Grand potential of free fermions on a three-dimensional net with coordination 3, 4, 5 and 6 at T = 1/2

The infinite net has sites A to E in each cell (r₁,r₂,r₃). The bonds are A–B, A–C, A–D(0,−1,0), B–B(0,0,1), B–C(−1,0,0), B–D, B–E(0,−1,0), C–D, C–E(1,0,0), D–D(0,0,1), D–E, E–E(0,0,1) and their translates, where a bare letter means cell 0. Spinless fermions hop with the one-particle matrix h, whose elements are −1 on every bond, with site energies 1 measured from the chemical potential. With Boltzmann's constant 1, bound W = 1/2 − T ln 2 − Ω, where Ω is the grand potential per site.

Bounds are rounded outwards (lower ones down, upper ones up), and the gaps between them come from the printed numbers.

Over h's eigenvalues ε, Ω = ⟨ε⟩/2 − T⟨ln 2cosh(ε/2T)⟩. So W is the mean of g(x) = (1/2) ln cosh(√x) over the spectrum of x = h². As a sum of T ln(1 + x/ν²) over Matsubara frequencies ν, g has derivatives of alternating sign. The absolute entries of h map the site weights (2, 3, 2, 3, 3) to (10, 19, 13, 19, 17), at most 13/2 times as much, so x ≤ 169/4.

Summing the squares in a row of hᵏ gives the diagonal of h²ᵏ.
At A, h²: 4×1² = 4; h⁴: 4² + 5×2² + 9×1² = 45; h⁶: 13² + 12² + 2×10² + 2×6² + 2×4² + 13×3² + 8×2² + 18×1² = 784.
At B, h²: 7×1² = 7; h⁴: 7² + 13×2² + 10×1² = 111; h⁶: 19² + 18² + 3×16² + 2×13² + 7×6² + 4×5² + 18×3² + 11×2² + 12×1² = 2361.
At C, h²: 5×1² = 5; h⁴: 5² + 6×2² + 12×1² = 61; h⁶: 3×13² + 12² + 10² + 2×6² + 2×4² + 20×3² + 10×2² + 14×1² = 1089.
At D, h²: 7×1² = 7; h⁴: 7² + 13×2² + 10×1² = 111.
At E, h²: 6×1² = 6; h⁴: 6² + 11×2² + 9×1² = 89.

For k = 0, 1, …, the moments mₖ = ⟨xᵏ⟩ begin 1, 29/5, 417/5, 1687, 203337/5, 5407629/5, 30529551, 4482709001/5. The means of (169/4 − x)xᵏ begin 729/20, 3233/20, 36733/20, 612167/20, 12733437/20, 303298281/20.

A Gauss, Radau or Lobatto rule replaces the spectrum by a few weighted nodes with the same moments up to order K, fixing none, one or both ends of x's range as nodes. The others are the roots of a polynomial that is orthogonal under the weight which vanishes at those ends. The rule integrates a Hermite interpolant of g, whose remainder has one sign, so rules with a node at 0 give lower bounds and the others upper bounds.
K = 1: Lobatto gives (729/845) g(0) + (116/845) g(169/4), so W ≥ 0.398.
   Gauss gives g(29/5), so W ≤ 0.862.
K = 2: Radau gives 0.5966 g(0) + (841/2085) g(417/29), so W ≥ 0.625.
   Radau gives 0.9639 g(3233/729) + 0.03610 g(169/4) ≈ 0.688 + 0.105, so W ≤ 0.793.
K = 3: Lobatto gives 0.5260 g(0) + 0.4606 g(11.36) + 0.01341 g(169/4) ≈ 0 + 0.6169 + 0.0389, so W ≥ 0.655.
   Gauss, from the roots of 622x² − 15041x + 35363, gives 0.8328 g(2.639) + 0.1672 g(21.54) ≈ 0.404 + 0.330, so W ≤ 0.734.
K = 4: Radau, from the roots of 35363x² − 1189689x + 6821152, gives 0.42078 g(0) + 0.49736 g(7.331) + 0.081860 g(26.31) ≈ 0 + 0.5021 + 0.1816, so W ≥ 0.683.
   Radau, from the roots of 742094x² − 14886907x + 28628301, gives 0.77747 g(2.154) + 0.21677 g(17.91) + 0.0057637 g(169/4) ≈ 0.321 + 0.384 + 0.017, so W ≤ 0.722.
K = 5: Lobatto, from the roots of x² − 29.660x + 147.64, gives 0.3885 g(0) + 0.50061 g(6.328) + 0.10842 g(23.33) + 0.0024274 g(169/4) ≈ 0 + 0.458 + 0.224 + 0.007, so W ≥ 0.689.
   Gauss, from the roots of 7175575x³ − 301720163x² + 2842684689x − 3429304627, gives 0.65797 g(1.4104) + 0.29177 g(11.716) + 0.050261 g(28.922) ≈ 0.19192 + 0.39838 + 0.11773, so W ≤ 0.709.

Gaps are relative to the last row's midpoint, W ≈ 0.700, and some odd K are skipped.
K | W ≥ | W ≤ | gap/W
6 | 0.6952 | 0.7052 | 1.4%
7 | 0.6968 | 0.7022 | 0.77%
8 | 0.6985 | 0.7014 | 0.41%
10 | 0.69943 | 0.70029 | 0.12%
12 | 0.69970 | 0.69997 | 0.039%
14 | 0.699785 | 0.699868 | 0.012%
These rules and 14 exact moments took 0.8 s. The high-temperature series begins 29/20 − 139/40 + 1687/90 − 384081/2800 ≈ −120.5, with growing terms. At K = 8, knowing only x ≤ 169/2 gives W ≤ 0.7019, and having no ceiling W ≤ 0.7022, which multiply the gap by 1.2 and 1.3.

Now reverse the hopping's sign on the A–D(0,−1,0) bonds.
At A, h²: 4×1² = 4; h⁴: 4² + 4×2² + 9×1² = 41; h⁶: 11² + 3×10² + 6² + 12×3² + 7×2² + 19×1² = 612.
At B and D, h²: 7×1² = 7; h⁴: 7² + 12×2² + 10×1² = 107.
At C, h²: 5×1² = 5; h⁴: 5² + 6×2² + 12×1² = 61; h⁶: 3×13² + 12² + 10² + 2×6² + 2×4² + 18×3² + 6×2² + 16×1² = 1057.
At E, h²: 6×1² = 6; h⁴: 6² + 10×2² + 9×1² = 85; h⁶: 16² + 15² + 3×14² + 12² + 5×6² + 2×5² + 16×3² + 9×2² + 13×1² = 1636.
The moments become 1, 29/5, 401/5, 1519, 33717, 4088189/5, …, first differing at m₂. With the same K for both models, it takes K = 7 to prove that this lowers Ω, by W ≥ 0.7028 against the old bound, W ≤ 0.7022.